Metropolis dynamics of the ferromagnetic Ising chain in a field

Each site of an infinite chain has a spin + or −. A configuration's weight has a factor 4 for each pair of equal neighbours and 3 for each + spin. Each site flips at the rate min(1, new weight/old weight). Bound the generator's gap Δ in equilibrium.

All bounds are rounded outwards (lower ones down, upper ones up), and the certificate's g − Σa is rounded down. The percentage width comes from the printed bounds, as does the percentage after “at least”, which is rounded down.

Minus the generator is H = Σhᵢ, where hᵢ flips site i (the dot), and is a projector times the sum g of its two rates:
context | + → − | − → + | g
+·+ | 1/48 | 1 | 49/48
+·− −·+ | 1/3 | 1 | 4/3
−·− | 1 | 3/16 | 19/16

Path coupling gives Δ ≥ κ if a one-site difference between two copies always heals faster, by κ, than it spreads. It spreads to a neighbour at the difference of that neighbour's two flip rates. The worst contexts, one for each net rate:
context | healing rate | spreading rates at offsets −1,1 | net
++·−− | 4/3 | 5/16, 13/16 | 5/24
++·+− | 49/48 | 5/16, 2/3 | 1/24
−+·−− | 4/3 | 2/3, 13/16 | −7/48
−+·+− | 49/48 | 2/3, 2/3 | −5/16
−−·−− | 19/16 | 13/16, 13/16 | −7/16
So it fails.

On 2 free sites (in parentheses) between fixed ones, the nonzero blocks of H are
+(++,+−,−+,−−)+: [[2,−1,−1,0], [−48,64,0,−16], [−48,0,64,−16], [0,−48,−48,96]]/48, characteristic polynomial x(3x − 4)(72x² − 243x + 151), eigenvalues 0, (81 − √1729)/48, 4/3, (81 + √1729)/48
+(++,+−,−+,−−)− (and 1 more with this spectrum): [[17,−16,−1,0], [−48,64,0,−16], [−48,0,96,−48], [0,−48,−9,57]]/48, characteristic polynomial x(2304x³ − 11232x² + 16937x − 7596), eigenvalues 0, 0.817, 1.74, 2.31
−(++,+−,−+,−−)−: [[32,−16,−16,0], [−48,96,0,−48], [−48,0,96,−48], [0,−9,−9,18]]/48, characteristic polynomial x(x − 2)(24x² − 73x + 31), eigenvalues 0, (73 − √2353)/48, 2, (73 + √2353)/48

On 3 free sites, the nonzero blocks of H are
+(+++,++−,+−+,+−−,−++,−+−,−−+,−−−)+: [[3,−1,−1,0,−1,0,0,0], [−48,65,0,−16,0,−1,0,0], [−48,0,80,−16,0,0,−16,0], [0,−48,−48,112,0,0,0,−16], [−48,0,0,0,65,−1,−16,0], [0,−48,0,0,−48,144,0,−48], [0,0,−48,0,−48,0,112,−16], [0,0,0,−48,0,−9,−48,105]]/48, eigenvalues 0, 0.714, 1.09, 1.46, 1.90, …
+(+++,++−,+−+,+−−,−++,−+−,−−+,−−−)− (and 1 more with this spectrum): [[18,−16,−1,0,−1,0,0,0], [−48,65,0,−16,0,−1,0,0], [−48,0,112,−48,0,0,−16,0], [0,−48,−9,73,0,0,0,−16], [−48,0,0,0,80,−16,−16,0], [0,−48,0,0,−48,144,0,−48], [0,0,−48,0,−48,0,144,−48], [0,0,0,−48,0,−9,−9,66]]/48, eigenvalues 0, 0.624, 1.20, 1.58, 1.92, …
−(+++,++−,+−+,+−−,−++,−+−,−−+,−−−)−: [[33,−16,−1,0,−16,0,0,0], [−48,80,0,−16,0,−16,0,0], [−48,0,144,−48,0,0,−48,0], [0,−48,−9,105,0,0,0,−48], [−48,0,0,0,80,−16,−16,0], [0,−48,0,0,−48,144,0,−48], [0,0,−9,0,−48,0,105,−48], [0,0,0,−9,0,−9,−9,27]]/48, eigenvalues 0, 0.371, 1.29, 1.65, 2.15, …

A short certificate, checked exactly, is M = 0.5{h₁,h₂} + 0.5{h₂,h₃} + {h₁,h₃} + ΣᵢΣ_P aᵢ(P) g(P) Pᵢ ≥ 0, where h = Σg(P) P, with one projector P for each context:
context | g | a₁, a₂, a₃ | g − Σa
+·+ | 49/48 | 0.4, −0.05, 0.38 | 0.290
+·− | 4/3 | 0.05, 0.47, 0.52 | 0.293
−·+ | 4/3 | 0.53, 0.47, 0.04 | 0.293
−·− | 19/16 | −0.05, 1, −0.06 | 0.2975
The anticommutators have total weight 1 at each distance up to 2, as in H², and farther terms commute and have products ≥ 0. So the translates of M add up to at most H² − 0.290H, and Δ ≥ 0.290.

The transfer matrix on +, − is [[12,1], [3,4]]. From x² − 16x + 45 = 0 its top eigenvalue is 8 + √19, with left vector (1, 0.1196) and right (1, 0.3589). Unrounded, these give P(++) = 0.931, P(+−) = 0.028, P(−+) = 0.028, P(−−) = 0.013.

Upper bounds. A test function Σₓe^(ikx)uₓ gives Δ ≤ f/S, its Dirichlet form over its variance, per site. Below, [w] is 1 where the string w occurs and 0 elsewhere. For u = spin at k = 0, f sums probability × rate × |change|² over one direction of each move that contributes: +(−→+) 0.027844 × 1 × 4; −(−→+)+ 0.0090119 × 1 × 4; −(−→+)− 0.0043125 × 3/16 × 4. S is the Fourier sum of the covariances at all distances, and both come from unrounded values. The best few distinct bounds from each length of string, with k the best multiple of π/2 or π/3 for each u:
u | mean | covariance at distance 0, 1, … | k | S | f | Δ ≤
spin | 0.918 | 0.158, 0.0465, 0.0137 | 0 | 0.28979 | 0.15066 | 0.520
[++] | 0.931 | 0.0642, 0.0372, 0.0110 | 0 | 0.170 | 0.0934 | 0.550
[+−] | 0.0278 | 0.0271, −0.000775, −0.000228 | 0 | 0.02487 | 0.01964 | 0.790
[+++] | 0.904 | 0.0868, 0.0606, 0.0351 | 0 | 0.3074 | 0.1816 | 0.591
[++−] | 0.0270 | 0.0263, −0.000731, −0.000731 | 0 | 0.02277 | 0.01829 | 0.804
[++++] | 0.878 | 0.107, 0.0819, 0.0571, 0.0331 | 0 | 0.479 | 0.298 | 0.623
Optimizing u on 2, 3, 4, 7, 9 sites (2, 4, 8, 64, 256 parameters, 0.3 s) gives Δ ≤ 0.519, 0.5105, 0.5077, 0.50656, 0.50655 at k = 0.

Lower bounds. Let εₘ be the least nonzero level of m consecutive terms with the worst fixed boundary. Terms more than 1 apart commute, so their products are ≥ 0, and ‖h‖ ≤ 4/3. Squaring the block and adding its translates, as Knabe did, then gives Δ ≥ (mεₘ − 4/3)/(m − 1). Gosset and Mozgunov's weights j(m + 1 − j) on the terms give (75/77)(ε₈ − 4/45) at m = 8. More flexibly, a semidefinite program makes Σᵢⱼhᵢhⱼ/(m − |i − j|) − γΣhᵢ/m + Y⊗1 − 1⊗Y ≥ 0 on the block, where Y acts on the excited states of m − 1 terms, within each class of strings that they connect. Over all translates Y cancels and only distant products are missing, so H² ≥ γH and Δ ≥ γ.
m | largest matrix | εₘ ≥ | that boundary | Knabe | Gosset–Mozgunov | unknowns in Y | γ | seconds
2 | 4 | 0.5102 | −…− | none | none | 4 | 0.105 | 0.01
3 | 8 | 0.3705 | −…− | none | none | 24 | 0.316 | 0.02
4 | 16 | 0.3515 | −…− | 0.0242 | 0.100 | 112 | 0.444 | 0.02
5 | 32 | 0.3677 | −…− | 0.126 | 0.193 | 480 | 0.494 | 0.1
6 | 64 | 0.3930 | −…− | 0.204 | 0.259 | 1984 | 0.5043 | 2
7 | 128 | 0.4171 | −…− | 0.264 | 0.305 | 8064 | 0.50602 | 86
8 | 256 | 0.4356 | −…− | 0.307 | 0.337 | – | not run | 0.1

What mattered at m = 6. Each version of that inequality is limited by a worst block state (uncertified), whose products at distance 0, 1, … add up to about the best γ, in units of its energy. With Y = 0 it has 6, 18, 26, 26, 18, 6% of its energy on successive terms, whereas Y forces equal shares.
version | % of its energy in the leading contexts | products by distance | γ
Y = 0 | +·−: 34, −·+: 34, −·−: 18, +·+: 14 | 1.265, −1.090, 0.052, 0.014, 0.003, 0.0003 | 0.244
no products beyond distance 1 | −·−: 41, +·−: 27, −·+: 27, +·+: 5 | 1.259, −1.126 | 0.132
full | +·+: 50, +·−: 23, −·+: 23, −·−: 4 | 1.173, −0.702, 0.023, 0.007, 0.002, 0.001 | 0.5043

So 0.50602 ≤ Δ ≤ 0.50655, a width of 0.10% of the upper bound. The level ε₈ ≤ 0.4357, with 4, 12, 16, 18, 18, 16, 12, 4% of its energy on successive terms, lies at least 13% below Δ: the ends put it inside the bulk gap.